Order of two Bloch levels at Γ in a square lattice with plane group p4gm

A particle in the infinite continuum has H = −∇² + V, with

V = −2 C₁ − 0.6 C₂ − C₃ + C₄
C₁ = cos x cos y
C₂ = cos 2x + cos 2y
C₃ = sin 2x sin y − sin x sin 2y
C₄ = cos 3x cos y + cos x cos 3y

Lengths are in units of a/2π and energies of (2πħ/a)²/2m, for a square of side a. Reciprocal vectors G = (h, j) have integer entries, and |G|² = h² + j².

At Bloch vector k = (0, 0), sector A is even under (x, y) → (−y + π, −x + π), and odd under (−x + π, y + π). Sector B is even under (−x + π, y + π), and odd under (−x, −y). Bound their lowest levels, E_A and E_B, and Δ = E_B − E_A.

Bounds are rounded outwards (lower ones down, upper ones up). Percentages, and bounds on Δ for this V, come from the printed numbers.

Term by term V ≥ −(2×1 + 0.6×2 + 1×2 + 1×2) = −7.2, and subdividing the cell proves V ≥ v = −2.26.

Sector A has symmetrized waves of kinetic energy 1, 2, 5, …, of which nine are needed.

function | kinetic energy t | mean square
f₁ = cos x − cos y | 1 | 1
f₂ = sin x sin y | 2 | 1/4
f₃ = cos 2x cos y − cos x cos 2y | 5 | 1/2
f₄ = sin 2x sin 2y | 8 | 1/4
f₅ = cos 3x − cos 3y | 9 | 1
f₆ = sin 3x sin y + sin x sin 3y | 10 | 1/2
f₇ = cos 3x cos 2y − cos 2x cos 3y | 13 | 1/2
f₈ = cos 4x cos y − cos x cos 4y | 17 | 1/2
f₉ = sin 4x sin 2y + sin 2x sin 4y | 20 | 1/2

C₁f₁ = −(1/2) f₁ + (1/2) f₃
C₂f₁ = (1/2) f₁ − f₃ + (1/2) f₅
C₃f₁ = f₂ − f₄ + (1/2) f₆
C₄f₁ = (1/2) f₃ − (1/2) f₅ − (1/2) f₇ + (1/2) f₈
Vf₁ = 0.7 f₁ − f₂ + 0.1 f₃ + f₄ − 0.8 f₅ − 0.5 f₆ − 0.5 f₇ + 0.5 f₈
C₁f₂ = (1/4) f₄
C₂f₂ = −f₂ + (1/2) f₆
C₃f₂ = (1/4) f₁ + (1/4) f₃ − (1/4) f₅ + (1/4) f₇
C₄f₂ = −(1/2) f₄ + (1/4) f₉
Vf₂ = −0.25 f₁ + 0.6 f₂ − 0.25 f₃ − f₄ + 0.25 f₅ − 0.3 f₆ − 0.25 f₇ + 0.25 f₉

So f₁ has energy θ = 1 + 0.7 = 1.7, and squared couplings (after normalization) w₂ = 1²/4 = 0.25, w₃ = 0.1²/2 = 0.005, w₄ = 1²/4 = 0.25, w₅ = 0.8² = 0.64, w₆ = 0.5²/2 = 0.125, w₇ = 0.5²/2 = 0.125 and w₈ = 0.5²/2 = 0.125. Orthogonal to f₁ and f₂, H ≥ t + v ≥ 5 − 2.26 = 2.74. So E = 1.34 is a lower bound if the Schur complement of H − E on f₁ and f₂ is nonnegative. Each other function lowers that by at most the product of its couplings over t + v − E, which leaves [[a, b], [b, c]], with
a = 0.36 − 0.005/1.4 − 0.25/4.4 − 0.64/5.4 − 0.125/6.4 − 0.125/9.4 − 0.125/13.4 ≥ 0.138
c = 0.315 − 0.03125/1.4 − 0.25/4.4 − 0.0625/5.4 − 0.045/6.4 − 0.03125/9.4 − 0.03125/16.4 ≥ 0.212
|b| = |−0.25 + 0.0125/1.4 + 0.25/4.4 + 0.2/5.4 − 0.075/6.4 − 0.0625/9.4| ≤ 0.166
As a > 0 and ac ≥ b², E_A ≥ 1.34. From above, f₁ + u f₂ has energy (1.7 − 0.5 u + 0.65 u²)/(1 + 0.25 u²), and u = 0.89 gives E_A ≤ 1.48.

Sector B starts at t = 1, 2, 4, …, of which 18 are needed.

function | t | mean square
g₁ = sin x | 1 | 1/2
g₂ = cos x sin y | 2 | 1/4
g₃ = sin 2y | 4 | 1/2
g₄ = sin 2x cos y | 5 | 1/4
g₅ = sin x cos 2y | 5 | 1/4
g₆ = cos 2x sin 2y | 8 | 1/4
g₇ = sin 3x | 9 | 1/2
g₈ = cos 3x sin y | 10 | 1/4
g₉ = cos x sin 3y | 10 | 1/4
g₁₀ = sin 3x cos 2y | 13 | 1/4
g₁₁ = sin 2x cos 3y | 13 | 1/4
g₁₂ = sin 4x cos y | 17 | 1/4
g₁₃ = sin x cos 4y | 17 | 1/4
g₁₄ = cos 3x sin 3y | 18 | 1/4
g₁₅ = cos 4x sin 2y | 20 | 1/4
g₁₆ = sin 5x | 25 | 1/2
g₁₇ = sin 3x cos 4y | 25 | 1/4
g₁₈ = sin 5x cos 2y | 29 | 1/4

C₁g₁ = (1/2) g₄
C₂g₁ = −(1/2) g₁ + g₅ + (1/2) g₇
C₃g₁ = (1/2) g₂ − (1/2) g₃ + (1/2) g₆ − (1/2) g₈
C₄g₁ = −(1/2) g₄ + (1/2) g₁₁ + (1/2) g₁₂
Vg₁ = 0.3 g₁ − 0.5 g₂ + 0.5 g₃ − 1.5 g₄ − 0.6 g₅ − 0.5 g₆ − 0.3 g₇ + 0.5 g₈ + 0.5 g₁₁ + 0.5 g₁₂
C₁g₄ = (1/4) g₁ + (1/4) g₅ + (1/4) g₇ + (1/4) g₁₀
C₂g₄ = (1/2) g₄ + (1/2) g₁₁ + (1/2) g₁₂
C₃g₄ = −(1/4) g₂ + (1/4) g₃ + (1/4) g₈ − (1/4) g₉ + (1/4) g₁₄ − (1/4) g₁₅
C₄g₄ = −(1/4) g₁ + (1/4) g₁₀ + (1/4) g₁₃ + (1/4) g₁₆ + (1/4) g₁₇ + (1/4) g₁₈
Vg₄ = −0.75 g₁ + 0.25 g₂ − 0.25 g₃ − 0.3 g₄ − 0.5 g₅ − 0.5 g₇ − 0.25 g₈ + 0.25 g₉ − 0.25 g₁₀ − 0.3 g₁₁ − 0.3 g₁₂ + 0.25 g₁₃ − 0.25 g₁₄ + 0.25 g₁₅ + 0.25 g₁₆ + 0.25 g₁₇ + 0.25 g₁₈

Here θ = 1 + 0.3 = 1.3, and w₂ = 0.5²/2 = 0.125, w₃ = 0.5² = 0.25, w₄ = 1.5²/2 = 1.125, w₅ = 0.6²/2 = 0.18, w₆ = 0.5²/2 = 0.125, w₇ = 0.3² = 0.09, w₈ = 0.5²/2 = 0.125, w₁₁ = 0.5²/2 = 0.125 and w₁₂ = 0.5²/2 = 0.125. Keeping g₁ and g₄, with E = −0.35 below 2 − 2.26:
a = 1.65 − 0.125/0.09 − 0.25/2.09 − 0.18/3.09 − 0.125/6.09 − 0.09/7.09 − 0.125/8.09 − 0.125/11.09 − 0.125/15.09 ≥ 0.015
c = 2.525 − 0.03125/0.09 − 0.0625/2.09 − 0.125/3.09 − 0.25/7.09 − 0.0625/8.09 − 0.07625/11.09 − 0.07625/15.09 − 0.03125/16.09 − 0.03125/18.09 − 0.09375/23.09 − 0.03125/27.09 ≥ 2.043
|b| = |−0.75 + 0.0625/0.09 + 0.125/2.09 − 0.15/3.09 − 0.15/7.09 + 0.0625/8.09 + 0.075/11.09 + 0.075/15.09| ≤ 0.046
As a > 0 and ac ≥ b², E_B ≥ −0.35. From above, g₁ + u g₄ has energy (1.3 − 1.5 u + 2.35 u²)/(1 + 0.5 u²), and u = 0.4 gives E_B ≤ 1.00.

So far −1.83 ≤ Δ ≤ −0.34, which already puts B lower. Now let P project on a sector's n functions of least kinetic energy, listed above or not. Ritz's upper bound ignores the rest. Schur's lower bound keeps the couplings to them, but lowers V to −2.26 among them. Aronszajn's lowers W = V + 2.26 ≥ 0 to WP(PWP)⁻¹PW, and also bounds the second level, which Temple's inequality needs.

sector | n | Ritz (upper) | Schur | Aronszajn | Temple | (upper − best lower)/splitting | time
A | 1 | 1.70 | −0.40 | −0.31 | no bound | 347% | 3 ms
A | 3 | 1.48 | 1.34 | 1.35 | 0.47 | 22% | 3 ms
A | 7 | 1.3862 | 1.3812 | 1.3814 | 1.3214 | 0.83% | 3 ms
A | 16 | 1.381919 | 1.381849 | 1.381850 | 1.379700 | 0.012% | 4 ms
A | 36 | 1.38185317 | 1.38185316 | 1.38185315 | 1.38185295 | 1.7×10⁻⁶% | 5 ms
B | 1 | 1.30 | −0.38 | −0.30 | no bound | 276% | 3 ms
B | 3 | 1.16 | 0.57 | 0.69 | −6.37 | 81% | 17 ms
B | 7 | 0.813 | 0.801 | 0.801 | 0.583 | 2.1% | 4 ms
B | 17 | 0.80380 | 0.80280 | 0.80283 | 0.76633 | 0.17% | 3 ms
B | 40 | 0.80288229 | 0.80288179 | 0.80288179 | 0.80283921 | 8.6×10⁻⁵% | 6 ms

Hence −0.57897138 ≤ Δ ≤ −0.57897087, and B is lower. Among all the levels at this k (uncertified), E_A is band 5 and E_B is shared by bands 3 and 4.

First-order perturbation theory gives Δ = −0.4. Second order gives 1.7 − 0.25/1 − 0.005/4 − 0.25/7 − 0.64/8 − 0.125/9 − 0.125/12 − 0.125/16 ≈ 1.301 for A, which is provably too low, by about 14% of |Δ|. For B it gives 1.3 − 0.125/1 − 0.25/3 − 1.305/4 − 0.125/7 − 0.09/8 − 0.125/9 − 0.125/12 − 0.125/16 ≈ 0.704, which is provably too low, by about 17% of |Δ|.

With λV in place of V, the two unrounded second-order sums predict Δ ≈ −0.4 λ − 0.1967 λ².

λ | predicted | certified Δ
−1 | 0.203 | [0.185, 0.186]
0.25 | −0.112 | [−0.112, −0.111]
0.5 | −0.249 | [−0.247, −0.246]
1 | −0.597 | [−0.579, −0.578]
2 | −1.59 | [−1.41, −1.40]
4 | −4.75 | [−2.50, −2.49]